Two-electron density-matrix bounds for dioxirane (CH₂O₂) with C–H at 1.6 Å, (10e, 10o)

The model geometry is C2v, with these bond lengths in Å: each C–O 1.37; O1–O2 1.47; each C–H 1.09. Angle: H1–C–O1 117°. Dihedral: H1–C–O1–O2 about −109°. From there C–H1 and C–H2 are set to 1.6 Å, the pieces moving rigidly. H is the Coulomb Hamiltonian of 10 electrons in the 10 natural orbitals of a ¹A₁ CASSCF/cc-pVDZ solution, with 7 inner orbitals (3 a₁, 1 a₂, 2 b₁, 1 b₂) kept full. This finite model is defined by its integrals in double precision, and its lower bounds say nothing about the continuum.

Orbitals (C2v labels; main atomic weights):
1 (a₁): σ(C–O); O 2p 65%, C 2s 25%
2 (b₁): σ(C–O); O 2p 64%, C 2p 34%
3 (a₁): σ(C–H); H 1s 31%, C 2p 28%, C 2s 27%
4 (a₁): σ(O1–O2); O 2p 88%
5 (b₂): σ(C–H); H 1s 58%, C 2p 41%
6 (a₁): σ*(C–H); H 1s 61%, C 2s 26%
7 (b₁): σ*(O1–O2); O 2p 90%
8 (b₂): σ*(C–H); C 2p 52%, H 1s 41%
9 (b₁): σ*(C–O, O–O); C 2p 54%, O 2p 32%
10 (a₁): σ*(C–O); C 2p 40%, O 2p 24%, non-valence 10%

The determinant Φ with occupations |2222200000⟩ lies at −188.4514 hartree. E is H's lowest singlet eigenvalue, in millihartree (mEh) from there, and −E will be called the correlation energy. How closely does each positivity condition bound E, and what does it forbid?

Energy bounds are rounded outwards (lower ones down, upper ones up). The gaps and percentages that follow come from the printed numbers, and are rounded down where marked ≥.

⟨H⟩ is linear in the one- and two-electron density matrices (the moments), so its minimum under conditions that every state obeys is a lower bound, here certified in interval arithmetic. The minimizing moments are called the optimum. With annihilators a, occupations n = a†a and their total N, ⟨B†B⟩ ≥ 0 for any linear combination B of monomials aa (D), a†a† (Q) or a†a (G). For aaa (T1) or a†aa (T2), the three-electron terms cancel in ⟨B†B + BB†⟩ ≥ 0. The moments are spin-invariant, and obey the sum rules ⟨X(N − 10)⟩ = ⟨XS_z⟩ = 0 for X = 1 or a†a. So the 10 electrons form 15 singlet and 30 triplet pairs, as do the 10 holes. The 821 distinct moments fill blocks of these sizes.
operators | A₁ | A₂ | B₁ | B₂
D, Q, spin 0 | 24 | 6 | 15 | 10
D, Q, spin 1 | 14 | 6 | 15 | 10
G, spin 0 | 38 | 12 | 30 | 20
G, spin 1 | 38 | 12 | 30 | 20
T1, spin 1/2 | 105 | 60 | 95 | 70
T1, spin 3/2 | 30 | 30 | 34 | 26
T2, spin 1/2 | 320 | 180 | 288 | 212
T2, spin 3/2 | 135 | 90 | 129 | 96

H couples Φ by V = 213 mEh to a function with occupations |2220202000⟩ that lies Δ = 1019 above it, so those two alone reach about Δ/2 − √(V² + Δ²/4) = −43. Full CI (5,072 ¹A₁ functions) gives a state Ψ with the leading weights |2222200000⟩ 0.853, |2220202000⟩ 0.026, |2212110100⟩ 0.023, |2222020000⟩ 0.018, |2222000200⟩ 0.0093, |2202220000⟩ 0.0062 and occupations 1.976, 1.959, 1.937, 1.913, 1.904, 0.100, 0.086, 0.061, 0.038, 0.026. Ψ proves E ≤ −208.857 and is numerically exact, so a lower bound's gap to that is its own slack. Among cheaper upper bounds, CISD (112 functions) gives −187, CISDT (554 functions) gives −189.5 and CISDTQ (1,749 functions) gives −207.74.

In the ladder, Pauli caps each spin orbital at one electron. An eigenvalue is the least value of a condition's mean square over B with coefficients of norm 1, and the last column has those below −10⁻⁵ of the next two conditions, at each optimum.
conditions | E ≥ | gap | gap over −E | seconds | eigenvalues
D | −6186 | 5977.143 | 2862% | 0.2 | Q −3.7, G −19
D+Pauli | −4820 | 4611.143 | 2208% | 0.2 | Q −1.0, G −7.3
DQ | −1921 | 1712.143 | 820% | 0.2 | G −3.8, T1 −0.50
DG | −247.4 | 38.543 | 18% | 0.4 | Q −0.067, T1 −0.064
DQG | −242.3 | 33.443 | 16% | 0.4 | T1 −0.017, T2 −0.025
DQG+T1 | −221.31 | 12.453 | 6.0% | 1.0 | T2 −0.0055
DQG+T2 | −210.382 | 1.525 | 0.73% | 7.6 | T1 −0.00002
DQG+T1+T2 | −210.381 | 1.524 | 0.73% | 8.8 | –

D alone lets orbital 3 [σ(C–H)] hold 4.30 electrons, and Pauli closes 23% of the D gap.

The D+Pauli optimum violates Q, for example on orbitals 1 [σ(C–O)] and 4 [σ(O1–O2)]. For B = a†₁↑a†₄↑, B†B = (1−n₁↑)(1−n₄↑) = 1 − n₁↑ − n₄↑ + n₁↑n₄↑ has the mean 0.001 in Ψ, but −0.932 in that optimum. In all, Q closes 63% of the D+Pauli gap. Imposing this inequality alone gives E ≥ −4736, or 2.9% of the gain from Q. All of Q on these 2 orbitals gives E ≥ −4664, or 5.4% of that gain.

The DQ optimum violates G, for example on orbitals 5 [σ(C–H)] and 10 [σ*(C–O)]. For B = a†₅↑a₁₀↓, B†B = (1−n₅↑)n₁₀↓ = n₁₀↓ − n₅↑n₁₀↓ has the mean 0.001 in Ψ, but −0.728 in that optimum. In all, G closes 98% of the DQ gap. Imposing this inequality alone gives E ≥ −1918, or 0.2% of the gain from G. All of G on these 2 orbitals gives E ≥ −1914, or 0.4% of that gain.

The DG optimum violates Q, for example on orbitals 4 [σ(O1–O2)], 5 [σ(C–H)] and 6 [σ*(C–H)]. Take B₁ = a†₆↑a†₆↓, B₂ = a†₄↑a†₄↓ and B₃ = a†₅↑a†₅↓.
rounded mean of | Ψ | DG
B₁†B₁ = (1−n₆↑)(1−n₆↓) = 1 − n₆↑ − n₆↓ + n₆↑n₆↓ | 0.931 | 0.933
B₂†B₂ = (1−n₄↑)(1−n₄↓) = 1 − n₄↑ − n₄↓ + n₄↑n₄↓ | 0.030 | 0.032
B₃†B₃ = (1−n₅↑)(1−n₅↓) = 1 − n₅↑ − n₅↓ + n₅↑n₅↓ | 0.031 | 0.030
B₁†B₂ = a₆↓a₆↑a†₄↑a†₄↓ = a†₄↑a†₄↓a₆↓a₆↑ | −0.018 | −0.036
B₁†B₃ = a₆↓a₆↑a†₅↑a†₅↓ = a†₅↑a†₅↓a₆↓a₆↑ | −0.135 | −0.155
B₂†B₃ = a₄↓a₄↑a†₅↑a†₅↓ = a†₅↑a†₅↓a₄↓a₄↑ | 0.003 | −0.030
For B = B₁ + 3B₂ + 4B₃, the last column gives ⟨B†B⟩ = 0.933 + 9×0.032 + 16×0.030 − 6×0.036 − 8×0.155 − 24×0.030 = −0.475, against 0.581 in Ψ. In all, Q closes 13% of the DG gap. Imposing this 3×3 block alone gains next to nothing. All of Q on these 3 orbitals gains next to nothing.

The DQG optimum violates T1, for example on orbitals 5 [σ(C–H)] and 6, 8 [σ*(C–H)]. For B = a₈↑a₆↑a₅↑ (braces are anticommutators), {B†, B} = n₅↑n₆↑n₈↑ + (1−n₅↑)(1−n₆↑)(1−n₈↑) = 1 − n₅↑ − n₆↑ − n₈↑ + n₅↑n₆↑ + n₅↑n₈↑ + n₆↑n₈↑ has the rounded mean 0.000 in Ψ, but −0.003 in that optimum. In all, T1 closes 63% of the DQG gap. Imposing this inequality alone gives E ≥ −242.1, or 1.0% of the gain from T1. All of T1 on these 3 orbitals gives E ≥ −241.8, or 2.4% of that gain.

The DQG optimum violates T2, for example on orbitals 6, 8 [σ*(C–H)] and 9 [σ*(C–O, O–O)]. Take B₁ = a†₉↓a₉↑a₆↑ and B₂ = a†₈↓a₈↑a₆↑.
rounded mean of | Ψ | DQG
{B₁†, B₁} = n₆↑n₉↑(1−n₉↓) + (1−n₆↑)(1−n₉↑)n₉↓ = n₉↓ + n₆↑n₉↑ − n₆↑n₉↓ − n₉↑n₉↓ | 0.0090 | 0.0006
{B₂†, B₂} = n₆↑n₈↑(1−n₈↓) + (1−n₆↑)(1−n₈↑)n₈↓ | 0.0024 | −0.0004
{B₁†, B₂} = [n₆↑ + (1−n₆↑)]a†₈↓a†₉↑a₉↓a₈↑ = a†₈↓a†₉↑a₉↓a₈↑ | −0.0005 | 0.0035
The last column's −0.0004 for B₂ is already impossible, and the cross term makes it worse. For B = B₁ − B₂, ⟨B†B + BB†⟩ = 0.0006 − 0.0004 − 2×0.0035 = −0.0068, against 0.0124 in Ψ. In all, T2 closes 95% of the DQG gap. Imposing this 2×2 block alone gains next to nothing. All of T2 on these 3 orbitals gains next to nothing.

T2 closes 88% of the DQG+T1 gap. Its eigenvalue −0.0055 at that optimum belongs to B = 0.47 n₇↑a₄↑ − 0.36 n₄↓a₄↑ + 0.25 n₇↓a₄↑ − 0.22 a†₄↓a₇↓a₇↑ + 0.22 a†₇↓a₇↑a₄↓ + …

The optima's moments, here and above, are uncertified. In this selection, n with no arrow counts both spins, and S is an orbital's spin.
rounded mean of | Ψ | DQG+T1+T2 | DQG+T1 | DQG | DQ
n₁ | 1.976 | 1.976 | 1.973 | 1.965 | 1.000
n₂ | 1.959 | 1.958 | 1.949 | 1.946 | 1.000
n₃ | 1.937 | 1.935 | 1.933 | 1.929 | 1.000
n₄ | 1.913 | 1.911 | 1.905 | 1.899 | 1.000
n₅ | 1.904 | 1.902 | 1.895 | 1.898 | 1.000
n₆ | 0.100 | 0.102 | 0.109 | 0.107 | 1.000
n₇ | 0.086 | 0.087 | 0.099 | 0.098 | 1.000
n₈ | 0.061 | 0.062 | 0.066 | 0.072 | 1.000
n₉ | 0.038 | 0.040 | 0.044 | 0.052 | 1.000
n₁₀ | 0.026 | 0.027 | 0.028 | 0.034 | 1.000
a†₇↑a†₇↓a₄↓a₄↑ | −0.165 | −0.165 | −0.175 | −0.176 | −0.065
a†₆↑a†₆↓a₅↓a₅↑ | −0.135 | −0.135 | −0.142 | −0.151 | −0.048
a†₈↑a†₈↓a₅↓a₅↑ | −0.100 | −0.100 | −0.100 | −0.109 | −0.013
S₆·S₈ | −0.022 | −0.022 | −0.022 | −0.020 | −0.024
S₃·S₅ | −0.018 | −0.018 | −0.018 | −0.014 | −0.084

So −210.381 ≤ E ≤ −208.857. CISD provably holds at least 187/242.3 ≥ 77.1% of the correlation energy by DQG, and 187/210.381 ≥ 88.8% by DQG+T1+T2.